C–H stretches of vinyl hypofluorite with 4 quanta

In vinyl hypofluorite (SMILES C=COF), with the dihedral F–O–C–C near 0°, take 2 C–H bonds that share their C atom, namely those of the CH₂ group, and no other motion. With Δrᵢ a bond's extension and Morse parameters a = (1.9, 1.91) Å⁻¹, let xᵢ = aᵢΔrᵢ ∈ ℝ, pᵢ = −i∂/∂xᵢ and yᵢ = 1 − exp(−xᵢ). Masses, angles and B3LYP/def2-SVP force constants, rounded, give in cm⁻¹

H = 65.5p₁² + 66.1p₂² − 4.99p₁p₂ + 40400y₁² + 39700y₂² + 10y₁y₂.

With eigenvalues E₀ ≤ E₁ ≤ … counted by multiplicity, enclose the cluster E₁₀ to E₁₄, in which the bonds share 4 quanta. All claims are about this model, not about experiment.

Bounds, including derived ones and the highest Ritz value, are rounded outwards (lower ones down, upper ones up), and the fraction paid for each cross term is rounded up. Percentages come from the printed numbers.

Uncoupled, the Morse levels are 3253.429(v + ½) − 65.5(v + ½)² for bond 1 and 3239.858(v + ½) − 66.1(v + ½)² for bond 2. In products of those states the cluster's diagonal energies are 14917.5 for |40⟩; 15295.8 for |31⟩; 15410.8 for |22⟩; 15262.6 for |13⟩; 14851.2 for |04⟩. Moving one quantum gives elements such as ⟨40|H|31⟩ = −104.0, ⟨31|H|22⟩ = −127.8, ⟨22|H|13⟩ = −127.7 and ⟨13|H|04⟩ = −103.8; for harmonic bonds 1 and 2 with a single quantum it would be −2.495·24.67 + 5/24.67 = −61.3, where 24.67 is the geometric mean of √(40400/65.5) and √(39700/66.1). The eigenvalues of this block are the usual local-mode estimate, and are not bounds.

To count levels, pay for each cross term out of its two squares (2|ab| ≤ a² + b²). That leaves 0.962 of the pᵢ² terms and 0.999 of the yᵢ² terms, so H is at least a sum of Morse oscillators with levels 3189.419(v + ½) − 63.011(v + ½)² for bond 1 and 3176.115(v + ½) − 63.5882(v + ½)² for bond 2. It gives E₁₀ ≥ 14583.8, which is 238 too low. But it has just 15 states with at most 4 quanta, and the lowest of the others, |05⟩, proves E₁₅ ≥ 17124.

That is 1582 above the highest Ritz value in those 15 products, 15541.82, so Temple's inequality, with that Ritz vector's variance, gives E₁₄ ≥ 15525.85. For the other levels it would divide by spacings inside the cluster. Lehmann's method needs only the outer gap: if (H − λ)(H − 17124) is negative on a j-dimensional space, then E_(15−j) > λ. The table gives the distance between Lehmann's and Ritz's bounds before rounding (but with their floating-point margins), for three levels and for the widest in the cluster, which is also given relative to the cluster's spread of 716.

quanta in the basis | functions | E₀ | E₁₀ | E₁₄ | widest | widest/spread | time
≤ 4 | 15 | 0.00012 | 7.4 | 16 | 16 | 2.2% | 30 ms
≤ 6 | 28 | 2.1×10⁻⁶ | 1.5 | 0.89 | 3.1 | 0.43% | 30 ms
≤ 8 | 45 | 4.6×10⁻⁷ | 0.036 | 0.026 | 0.057 | 0.0080% | 40 ms
≤ 10 | 66 | 5.1×10⁻⁷ | 0.0016 | 0.0010 | 0.0018 | 0.00025% | 40 ms

The best enclosures are 3213.17588 ≤ E₀ ≤ 3213.17589 and the following. The last column is the Ritz state's weight on products with all quanta in one bond, uncertified.

level | enclosure | block's eigenvalue | which is | weight
E₁₀ | [14821.5274, 14821.5291] | 14823.97 | too high | 0.93
E₁₁ | [14885.3444, 14885.3461] | 14887.83 | too high | 0.92
E₁₂ | [15170.6631, 15170.6649] | 15174.07 | too high | 0.08
E₁₃ | [15308.8265, 15308.8282] | 15312.17 | too high | 0.06
E₁₄ | [15537.0723, 15537.0734] | 15539.90 | too high | 0.01

The same calculation encloses the lower clusters. The lowest 2 levels of a cluster span [116.26, 116.27] with 1 quantum, [72.515, 72.516] with 2, [50.774, 50.775] with 3 and [63.815, 63.819] with 4.

Gaps and ratios use the printed bounds unless stated. Intermediate decimals and uncertified values are each rounded from full precision.